A two-dimensional exciton moving across a magnetic field

An electron and a hole with mass ratio m_h/m_e = 1.5 have pseudomomentum K = 20 across a field B = 10, which puts their guiding centres K/B = 2 apart. In units with reduced mass and Coulomb coupling 1, their relative motion has H = ½(p + A)² + 12(x − 2)² + 12y² − 1/r, with A = (−y, x). Enclose E, the lowest level, in the 2D continuum.

Bounds, including intermediate ones, are rounded outwards (lower ones down, upper ones up). Gaps and percentages come from the printed numbers.

Expanded, H = H₀ − 1/r with H₀ = ½p² + 12.5r² − 48x + L_z + 48. Its normal modes have Ω⁴ − 52Ω² + 576 = 0, or Ω = 4 and 6. So its spectrum starts at E₀ = 5.

By the diamagnetic inequality, 0.335(p + A)² − 1/r ≥ −2/0.67. The rest of H is at least 2.8335, so E ≥ −0.1516. Giving 0.22p² to the attraction puts its level n = 1/2 at −2/0.44. Then H₀ − 0.22p² has Ω⁴ − 30Ω² + 169 = 0, or Ω = 2.7417 and 4.7417; and a classical minimum of −528/325, so it's at least 2.1170. Together, E ≥ −2.4285. From above, the trial function e^(−λr) with n, m = 1/2, 0 has ⟨H⟩ = 0.5λ² − 2λ + 48 + 18.75/λ², and λ = 3.2 gives E ≤ 48.5511.

To prove E ≥ ε, show that H − ε has no negative eigenvalue. For a share t of the kinetic energy, write H − ε = [t(p² + λ²)/2 − 1/r] + W. The bracket is diagonal in the Sturmians, which are Coulomb functions with the common exponent λ and ⟨1/r⟩ = 1. Its entries are tλn − 1, with n = radial nodes + |m| + ½, so only the first few are negative. If W ≥ 0, then W ≥ WP(PWP)⁻¹PW for any projector P (Aronszajn), and with P on a few Sturmians that leaves a finite matrix. For one function φ, with w = ⟨s, Wφ⟩ on each Sturmian s, the determinant changes sign, so that one negative eigenvalue is lifted, if ⟨φ, Wφ⟩ + Σw²/(tλn − 1) < 0. Sturmians left out of a table have w = 0.

Take t = 0.14, λ = 6 and ε = 1.7. Then H₀ − 0.07p² has Ω⁴ − 45Ω² + 420.25 = 0, or Ω = 3.63681 and 5.63681; and a classical minimum of −336/1025, so it's at least 4.3090. That is at least ε + tλ²/2 = 4.22, so W ≥ 0. For the single Sturmian φ with n, m = 1/2, 0, which L_z annihilates,
  Wφ = [2.58/r + 28.3 + 12.5r² − 48x]φ.
The table has each operator's element between s and φ at λ = 1. By scaling, w is their sum with the weights 28.3/6 ≈ 4.7167, 12.5/6³ ≈ 0.057870 and −48/6² ≈ −1.3333, plus 2.58 for s = φ.
s (n, m) | overlap | r² | x | w | tλn − 1 | w²/(tλn − 1)
1/2, 0 | 1/2 | 3/4 | 0 | 4.982 | −0.58 | −42.79
3/2, 0 | −1/2 | −9/4 | 0 | −2.489 | 0.26 | 23.83
3/2, 1 | 0 | 0 | 3√2/8 | −0.7071 | 0.26 | 1.923
3/2, −1 | 0 | 0 | 3√2/8 | −0.7071 | 0.26 | 1.923
5/2, 0 | 0 | 9/4 | 0 | 0.1302 | 1.1 | 0.015
5/2, 1 | 0 | 0 | −√6/8 | 0.4082 | 1.1 | 0.1515
5/2, −1 | 0 | 0 | −√6/8 | 0.4082 | 1.1 | 0.1515
7/2, 0 | 0 | −3/4 | 0 | −0.04340 | 1.94 | 9.7e-4
The last column and ⟨φ, Wφ⟩ = 4.982 add up to −9.8 < 0. That lifts the bracket's only negative entry, so E ≥ 1.7.

Now P takes all Sturmians with n ≤ N. The upper bound is Rayleigh–Ritz's in the same shells, with its own λ, and both are checked in interval arithmetic.
N | functions | λ | t | lower | upper | gap/binding | seconds, given λ
1/2 | 1 | 6 | 0.14 | 1.7 | 49 | 93 | 0.03
3/2 | 4 | 5.5 | 0.084 | 3.3 | 30 | 53 | 0.04
5/2 | 9 | 5.5 | 0.058 | 3.8 | 19 | 30 | 0.03
9/2 | 25 | 4 | 0.054 | 4.31 | 10.2 | 12 | 0.04
13/2 | 49 | 5 | 0.034 | 4.41 | 7.2 | 5.5 | 0.05
19/2 | 100 | 6 | 0.0232 | 4.468 | 5.26 | 1.6 | 0.1
27/2 | 196 | 8 | 0.014 | 4.488 | 4.589 | 0.20 | 0.2
39/2 | 400 | 8 | 0.01391 | 4.49175 | 4.4928 | 0.0021 | 1
51/2 | 676 | 8 | 0.01391 | 4.49175 | 4.49188 | 2.6e-4 | 7
The binding energy obeys 0.50812 ≤ E₀ − E ≤ 0.50825, and relative gaps use its lower end. The earlier lower bounds fall short of the best upper one by 914% (diamagnetic inequality), 1360% (shared kinetic energy) and 549% (one-function projection).

Keeping only the lowest angular momenta, at N = 27/2 and the same λ, with t searched afresh:
max abs(m) | its weight in ψ at N = 51/2 (uncertified) | lower | upper
0 | 0.0596 | 1.9 | 49
1 | 0.1221 | 3.1 | 27
2 | 0.1284 | 3.6 | 16
3 | 0.1328 | 3.93 | 10.8
4 | 0.1301 | 4.15 | 8.6

The best Ritz function's moments (uncertified), with the first trial's in brackets, are ⟨1/r⟩ ≈ 0.510 (6.40), ⟨x²⟩ ≈ 4.06 (0.0732), ⟨y²⟩ ≈ 0.0997 (0.0732), ⟨x⟩ ≈ 1.99 (0) and ⟨L_z⟩ ≈ −3.96 (0).

Varying K/B, which leaves E₀ the same:
K/B | binding at least | at most
0.2 | 4.52443 | 4.52444
1.2 | 0.88771 | 0.88776
2 | 0.50812 | 0.50825